Blume–Emery–Griffiths model on the stretched triangular lattice, with J₁, J₂, J₃, K₁ and D

The infinite stretched triangular lattice consists of the integer points (x, y) with x + y even, with metric R² = x² + 5y². Each site has a spin S = 0 or ±1, and H = Σ J SᵢSⱼ + Σ K Sᵢ²Sⱼ² + Σ D Sᵢ², counting each pair once, with couplings labelled by symmetry class.

class | R² | example | pairs per site
1 | 4 | (0,0) to (2,0) | 1
2 | 6 | (0,0) to (1,1) | 2
3 | 14 | (0,0) to (3,1) | 2

Bound the ground-state energy per site, E₀, for (J₁, J₂, J₃, K₁, D) = (3, −1, 2, 1, 1), (10, 1, −2, 7, 1), (−5, −2, 2, 3, 1) and (3, 1, 1, 1, 2).

With spatial averages Q = ⟨S²⟩, C = ⟨SᵢSⱼ⟩ and X = ⟨Sᵢ²Sⱼ²⟩, the energy per site is E = J₁C₁ + 2J₂C₂ + 2J₃C₃ + K₁X₁ + DQ. An inequality that holds in every state of a small cluster can be averaged over all the cluster's symmetry images. That makes it a linear constraint on these moments in any configuration, periodic or not. Below, a, b, c, … are the values on a cluster's sites, in order, and brackets give the classes of their pairs. Each step adds a constraint that the last optimum violates, and minimizes E again. The steps were picked from a wider search, with the final certificate known.

For (3, −1, 2, 1, 1), E = Q + 3C₁ − 2C₂ + 4C₃ + X₁. Term by term, E ≥ −9 at the moments (Q, C₁, C₂, C₃, X₁) = (0, −1, 1, −1, 0).
On the pair a (0,0), b (1,1) [in class 2], the integer N = a−b has ⟨N⟩ = 0 and ⟨N²⟩ = 2Q − 2C₂, so N(N−1) ≥ 0 gives L₁ = Q − C₂ ≥ 0. It was −1 at the last optimum; now linear programming gives E ≥ −8 at (1, −1, 1, −1, 0).
On (0,0), (2,0) [in class 1], ab + a²b² ≥ 0 in all 3² states, so L₂ = C₁ + X₁ ≥ 0. It was −1; now E ≥ −7 at (1, −1, 1, −1, 1).
On the triangle a (0,0), b (2,0), c (1,1) [ab in class 1; ac, bc in 2], (a+b−2c)(a+b−2c−1) ≥ 0 gives L₃ = 3Q + C₁ − 4C₂ ≥ 0. It was −2; now E ≥ −6 at (1, −1, 1/2, −1, 1).
On the sites of L₃, a² + b² + ab − ac − bc − a²b² ≥ 0 in all 3³ states, so L₄ = 2Q + C₁ − 2C₂ − X₁ ≥ 0. It was −1; now E ≥ −5 at (1, −1, 0, −1, 1).
On (−2,0), (0,0), (1,1) [ab in 1; bc in 2; ac in 3], a² + c² + ab + 2ac + bc ≥ 0 in all 3³ states, so L₅ = 2Q + C₁ + C₂ + 2C₃ ≥ 0. It was −1, but (1, −1/2, 1/2, −1, 1/2) still reaches −5.
On the sites of L₂, −a² − b² + a²b² ≥ −1 in all 3² states, so L₆ = 1 − 2Q + X₁ ≥ 0. It was −1/2; now E ≥ −49/13 at (9/13, 1/13, 7/13, −1, 5/13).
On (0,0), (3,1) [in class 3], a² + b² + 2ab ≥ 0 in all 3² states, so L₇ = Q + C₃ ≥ 0. It was −4/13; now E ≥ −11/3 at (1, −1/3, 1/3, −1, 1).
The certificate is E + 11/3 = (5/3)L₄ + (4/3)L₅ + (8/3)L₆ + (1/3)L₇ + (1 + C₃), in which no term is negative. From above, a search of periodic cells suggests S = −1 where x ≡ 0, 1, 2 mod 6; otherwise S = +1 (6-site cell). Per cell SᵢSⱼ sums to −2 over 6, 4 over 12 and −12 over 12 pairs, which matches the optimum, so E₀ = −11/3.
Relative to the ordering energy (a uniformly random configuration’s energy minus this one’s), 10/9 + 11/3 = 43/9, the gap went 112%, 91%, 70%, 49%, 28%, 28%, 2.1%, 0, and dropping one constraint reopens it to 28% (L₄), 28% (L₅), 28% (L₆) or 2.1% (L₇). As C₁ = −1/3 + (1/3)L₄ + (2/3)L₅ + (1/3)L₆ − (4/3)L₇, any configuration within ε of E₀ has −1/3 − 4ε ≤ C₁ ≤ −1/3 + (1/2)ε.

For (10, 1, −2, 7, 1), E = Q + 10C₁ + 2C₂ − 4C₃ + 7X₁. With L₁ to L₇, E ≥ −9 at (0, −1, −1, 1, 1).
On the sites of L₇, (a−b)(a−b−1) ≥ 0 gives L₈ = Q − C₃ ≥ 0. It was −1; now E ≥ −8 at (1, −1, −1, 1, 1).
On the sites of L₃, a² + b² + ab + ac + bc − a²b² ≥ 0 in all 3³ states, so L₉ = 2Q + C₁ + 2C₂ − X₁ ≥ 0. It was −2; now E ≥ −6 at (1, −1, 0, 1, 1).
On the sites of L₅, a² + c² + ab − 2ac − bc ≥ 0 in all 3³ states, so L₁₀ = 2Q + C₁ − C₂ − 2C₃ ≥ 0. It was −1; now E ≥ −4 at (1, −1, 0, 1/2, 1).
On the sites of L₅, a² + b² + ab − ac − bc − a²b² ≥ 0 in all 3³ states, so L₁₁ = 2Q + C₁ − C₂ − C₃ − X₁ ≥ 0. It was −1/2; now E ≥ −19/5 at (4/5, −3/5, −1/5, 3/5, 3/5).
The certificate is E + 19/5 = (57/10)L₂ + (19/5)L₆ + (21/10)L₉ + (9/5)L₁₀ + (2/5)L₁₁. Take S = 0 where x ≡ 0, 5 mod 10; S = −1 for 1, 4, 7, 8; otherwise S = +1 (10-site cell). Per cell SᵢSⱼ sums to −6 over 10, −4 over 20 and 12 over 20 pairs, which matches the optimum, so E₀ = −19/5.
Relative to the ordering energy, 34/9 + 19/5 = 341/45, the gap went 69%, 55%, 29%, 2.6%, 0, and dropping one constraint reopens it to 75% (L₂), 22% (L₆), 55% (L₉), 5.9% (L₁₀) or 2.6% (L₁₁). For general couplings the multipliers are (4J₁ − 4J₂ + 12J₃ + 6K₁ + 3D)/10 on L₂, (3J₁ + 2J₂ − 6J₃ − 3K₁ − 4D)/5 on L₆, (2J₁ + 8J₂ − 4J₃ − 2K₁ − D)/10 on L₉, (2J₂ + 2K₁ + D − 2J₁ − 6J₃)/5 on L₁₀ and (4J₁ − 4J₂ + 2J₃ − 4K₁ − 2D)/5 on L₁₁. Varying J₃ alone, the proof holds for −3 ≤ J₃ ≤ −1/2. Below −3 the structure is beaten by S = −1 where x ≡ 0 mod 3; S = +1 for 2; otherwise S = 0 (3-site cell), with moments (2/3, −1/3, −1/3, 2/3, 1/3). Above −1/2 it is beaten by S = −1 where x − y ≡ 0 mod 4; otherwise S = +1 (2-site cell), with moments (1, −1, 0, 0, 1).

For (−5, −2, 2, 3, 1), E = Q − 5C₁ − 4C₂ + 4C₃ + 3X₁. With L₁ to L₁₁, E ≥ −9 at (1, 1, 1, −1, 1).
On the sites of L₅, (2b−a−c)(2b−a−c−1) ≥ 0 gives L₁₂ = 3Q − 2C₁ − 2C₂ + C₃ ≥ 0. It was −2; now E ≥ −5 at (1, 1, 0, −1, 1).
On the sites of L₅, (3b−2a−c)(3b−2a−c−1) ≥ 0 gives L₁₃ = 7Q − 6C₁ − 3C₂ + 2C₃ ≥ 0. It was −1; now E ≥ −14/3 at (1, 2/3, 1/3, −1, 1).
On the sites of L₅, 2c² − ab + 2ac − 2bc + a²b² ≥ 0 in all 3³ states, so L₁₄ = 2Q − C₁ − 2C₂ + 2C₃ + X₁ ≥ 0. It was −1/3; now E ≥ −13/3 at (1, 7/9, 1/9, −1, 1).
On the parallelogram a (0,0), b (2,0), c (−1,1), d (1,1), add these lines, whose means follow the arrows:
  2(b² + c²) + a² + d² → 6Q
  −3(ab + cd) → −6C₁
  2ad − 3(ac + bd) → −4C₂
  4bc → 4C₃
Over 3⁴ states the least sum is 0, so L₁₅ = 3Q − 3C₁ − 2C₂ + 2C₃ ≥ 0. It was −14/9; now E ≥ −9/4 at (1/2, 1/4, 7/16, 1/16, 0).
On the sites of L₂, −ab + a²b² ≥ 0 in all 3² states, so L₁₆ = −C₁ + X₁ ≥ 0. It was −1/4; now E ≥ −11/5 at (3/5, 1/5, 1/2, −1/10, 1/5).
The certificate is E + 11/5 = (11/5)L₆ + (3/5)L₁₄ + (7/5)L₁₅ + (1/5)L₁₆. Take S = −1 where x ≡ 0, 1, 2 mod 10; S = +1 for 5, 6, 7; otherwise S = 0 (10-site cell). Per cell SᵢSⱼ sums to 2 over 10, 8 over 20 and −4 over 20 pairs, and the moments are (3/5, 1/5, 2/5, −1/5, 1/5), so E₀ = −11/5.
Relative to the ordering energy, 2 + 11/5 = 21/5, the gap went 162%, 67%, 59%, 51%, 1.2%, 0, and dropping one constraint reopens it to 35% (L₆), 8.1% (L₁₄), 51% (L₁₅) or 1.2% (L₁₆). The simpler choice of S = +1 everywhere has moments (1, 1, 1, 1, 1), so the certificate's nonzero term is L₁₄ = 2, and it lies (3/5)·2 = 6/5 above the lower bound.

For (3, 1, 1, 1, 2), E = 2Q + 3C₁ + 2C₂ + 2C₃ + X₁. With L₁ to L₁₆, E ≥ −1 at (1, −1, 0, −1/2, 1).
On the sites of L₅, a² + b² + ab + ac + bc − a²b² ≥ 0 in all 3³ states, so L₁₇ = 2Q + C₁ + C₂ + C₃ − X₁ ≥ 0. It was −1/2; now E ≥ −2/3 at (2/3, −1/3, −1/3, −1/3, 1/3).
On the sites of L₁₅, add:
  2(b² + c²) + a² + d² → 6Q
  3(ab + cd) → 6C₁
  3(ac + bd) + 2ad → 8C₂
  4bc → 4C₃
Over 3⁴ states the least sum is 0, so L₁₈ = 3Q + 3C₁ + 4C₂ + 2C₃ ≥ 0. It was −1; now E ≥ −4/9 at (7/9, −5/9, 1/9, −5/9, 5/9).
On a (−2,0), b (0,0), c (2,0), d (−1,1), e (1,1), add:
  4b² + 2(a² + c²) + d² + e² → 10Q
  5ab + 4(bc + de) → 13C₁
  6(bd + be) + 2(ad + ce) → 16C₂
  5(ae + cd) → 10C₃
  2d²e² − b²c² → X₁
Over 3⁵ states the least sum is −2, so L₁₉ = 2 + 10Q + 13C₁ + 16C₂ + 10C₃ + X₁ ≥ 0. It was −2/3; now E ≥ −2/5 at (4/5, −3/5, 1/5, −3/5, 3/5).
The certificate is E + 2/5 = (22/25)L₂ + (4/25)L₄ + (2/5)L₅ + (4/25)L₆ + (3/25)L₁₉. Take S = 0 where x ≡ 0 mod 5; S = −1 for 1, 2; otherwise S = +1 (5-site cell). Per cell SᵢSⱼ sums to −3 over 5, 2 over 10 and −6 over 10 pairs, which matches the optimum, so E₀ = −2/5.
Relative to the ordering energy, 16/9 + 2/5 = 98/45, the gap went 28%, 12%, 2.0%, 0, and dropping one constraint reopens it to 22% (L₂), 4.6% (L₅), 2.0% (L₆) or 2.0% (L₁₉). Dropping just L₄ costs nothing. The simpler choice of S = −1 where x − y ≡ 0 mod 4; otherwise S = +1 (2-site cell) has moments (1, −1, 0, 0, 1), so the certificate's nonzero term is L₅ = 1, and it lies (2/5)·1 = 2/5 above the lower bound.

The searches whose results were kept took 0.3 s.